Is there a gap in a qutrit chain with the moves 001 ↔ 010 and 002 ↔ 200?

Each site of an infinite chain has the states |0⟩, |1⟩, |2⟩, and H = Σhᵢ, where hᵢ acts on 3 consecutive sites as P₁ + P₂ + 2P₃, with orthogonal projectors on
P₁: 3|001⟩ + |010⟩
P₂: 2|002⟩ − |200⟩
P₃: |101⟩
Bound Δ, the infimum of the positive spectrum over all finite defects and domain walls between zero-energy states.

All bounds are rounded outwards (lower ones down, upper ones up). The percentage width comes from the printed bounds, as does the percentage after “at least”, which is rounded down.

The moves conserve the counts N(1) and N(2). Up to period 3, the repeating patterns on which no term acts are 0, 1, 2, 02, 12, 012, 021, 022, 112 and 122.

Upper bounds. H maps a finite defect in such patterns only to other shapes and positions of it, and any positive level among these is at least Δ (z is the Bloch phase per step, tried at ±1). A search of hundreds of defects for low levels gave these examples:
- …111 00 111… and …111 010 111… form a closed class, which stays in place. On it 10H = [[9,3], [3,41]]. Here the lowest level is (25 − √265)/10 ≤ 0.8722.
- …000 1 000… only hops, in steps of 1. On it 10H = 10 + 3z + 3z⁻¹. At z = −1 this is 2/5.
- …000 2 000… only hops, in steps of 2. On it 5H = 5 − 2z − 2z⁻¹. At z = 1 this is 1/5.

On 4 sites, h₁+h₂ splits the strings on which it acts into connected classes:
0001 0010 0100: [[9,3,0], [3,10,3], [0,3,1]]/10, eigenvalues 0, 7/10, 13/10
0002 0200 (and 3 more with this spectrum): [[4,−2], [−2,1]]/5, eigenvalues 0, 1
0011 0101 (and 1 more with this spectrum): [[9,3], [3,21]]/10, characteristic polynomial 5x² − 15x + 9, eigenvalues (15 − 3√5)/10, (15 + 3√5)/10
0021 2001 2010: [[8,−4,0], [−4,11,3], [0,3,1]]/10, characteristic polynomial x(50x² − 100x + 41), eigenvalues 0, (10 − 3√2)/10, (10 + 3√2)/10
0022 2002 2200: [[4,−2,0], [−2,5,−2], [0,−2,1]]/5, eigenvalues 0, 3/5, 7/5
1011 (and 3 more with this spectrum): 2

On 5 sites, h₁+h₂+h₃ has these lowest classes:
00001 00010 00100 01000: [[9,3,0,0], [3,10,3,0], [0,3,10,3], [0,0,3,1]]/10, characteristic polynomial x(x − 1)(50x² − 100x + 41), eigenvalues 0, (10 − 3√2)/10, 1, (10 + 3√2)/10
00021 02001 02010 (and 2 more with this spectrum): [[8,−4,0], [−4,11,3], [0,3,1]]/10, characteristic polynomial x(50x² − 100x + 41), eigenvalues 0, (10 − 3√2)/10, (10 + 3√2)/10
00201 00210 20001 20010 20100: [[8,0,−4,0,0], [0,8,0,−4,0], [−4,0,11,3,0], [0,−4,3,12,3], [0,0,0,3,1]]/10, characteristic polynomial x(2500x⁴ − 10000x³ + 13825x² − 7740x + 1496), eigenvalues 0, 0.459, 0.629, 1.24, 1.67
00211 20011 20101: [[8,−4,0], [−4,11,3], [0,3,21]]/10, characteristic polynomial 50x³ − 200x² + 231x − 72, eigenvalues 0.504, 1.30, 2.19
00221 20021 22001 22010: [[8,−4,0,0], [−4,10,−4,0], [0,−4,11,3], [0,0,3,1]]/10, characteristic polynomial x(x − 1)(50x² − 100x + 33), eigenvalues 0, (10 − √34)/10, 1, (10 + √34)/10
00222 20022 22002 22200: [[4,−2,0,0], [−2,5,−2,0], [0,−2,5,−2], [0,0,−2,1]]/5, characteristic polynomial x(x − 1)(25x² − 50x + 17), eigenvalues 0, (5 − 2√2)/5, 1, (5 + 2√2)/5

A short certificate, checked exactly, is M = 0.15{h₁,h₂} + 0.37{h₂,h₃} + 0.35{h₃,h₄} + 0.13{h₄,h₅} + 0.34{h₁,h₃} + 0.35{h₂,h₄} + 0.31{h₃,h₅} + 0.5{h₁,h₄} + 0.5{h₂,h₅} + {h₁,h₅} + ΣᵢΣ_P aᵢ(P) g(P) Pᵢ ≥ 0, where h = Σg(P) P:
projector | g | a₁, a₂, a₃, a₄, a₅ | g − Σa
P₁ | 1 | 0.08, 0.17, 0.3, 0.2, 0.13 | 0.12
P₂ | 1 | 0.14, 0.19, 0.29, 0.16, 0.1 | 0.12
P₃ | 2 | 0.3, 0.4, 0.4, 0.4, 0.38 | 0.12
The anticommutators have total weight 1 at each distance up to 4, as in H², and farther terms commute and have products ≥ 0. So the translates of M add up to at most H² − 0.12H, and Δ ≥ 0.12.

Lower bounds. Let εₘ be the least nonzero level of m consecutive terms with open ends. Terms more than 2 apart commute, so their products are ≥ 0, and ‖h‖ ≤ 2. Squaring the block and adding its translates, as Knabe did, then gives Δ ≥ (mεₘ − 2² × 2)/(m − 2), which no length below makes positive. More flexibly, a semidefinite program makes Σᵢⱼhᵢhⱼ/(m − |i − j|) − γΣhᵢ/m + Y⊗1 − 1⊗Y ≥ 0 on the block, where Y acts on the excited states of m − 1 terms, within each class of strings that they connect. Over all translates Y cancels and only distant products are missing, so H² ≥ γH and Δ ≥ γ.
m | largest matrix | εₘ ≥ | in the class of | unknowns in Y | γ | seconds
3 | 5 | 0.4169 | 00221 | 23 | 0.172 | 0.2
4 | 9 | 0.3415 | 002221 | 127 | 0.199999 | 0.7
5 | 16 | 0.2997 | 0022221 | – | not run | 0.1
6 | 28 | 0.2741 | 00222221 | – | not run | 0.4

What mattered at m = 4. Each version of that inequality is limited by a worst block state (uncertified), whose products at distance 0, 1, … add up to about the best γ, in units of its energy. With Y = 0 it has 11, 45, 4, 40% of its energy on successive terms, whereas Y forces equal shares.
version | % of its energy in the leading parts of h | products by distance | γ
Y = 0 | P₂: 57, P₁: 43 | 1.000, −0.319, −0.745, ≈0 | none
no products beyond distance 2 | P₁: 51, P₂: 49 | 1.000, −0.252, −0.565 | 0.183
full | P₂: 100 | 1.000, −0.313, −0.487, ≈0 | 0.199999

So 0.199999 ≤ Δ ≤ 1/5, a width of under 0.001% of the upper bound. The level ε₆ exceeds Δ by at least 37%.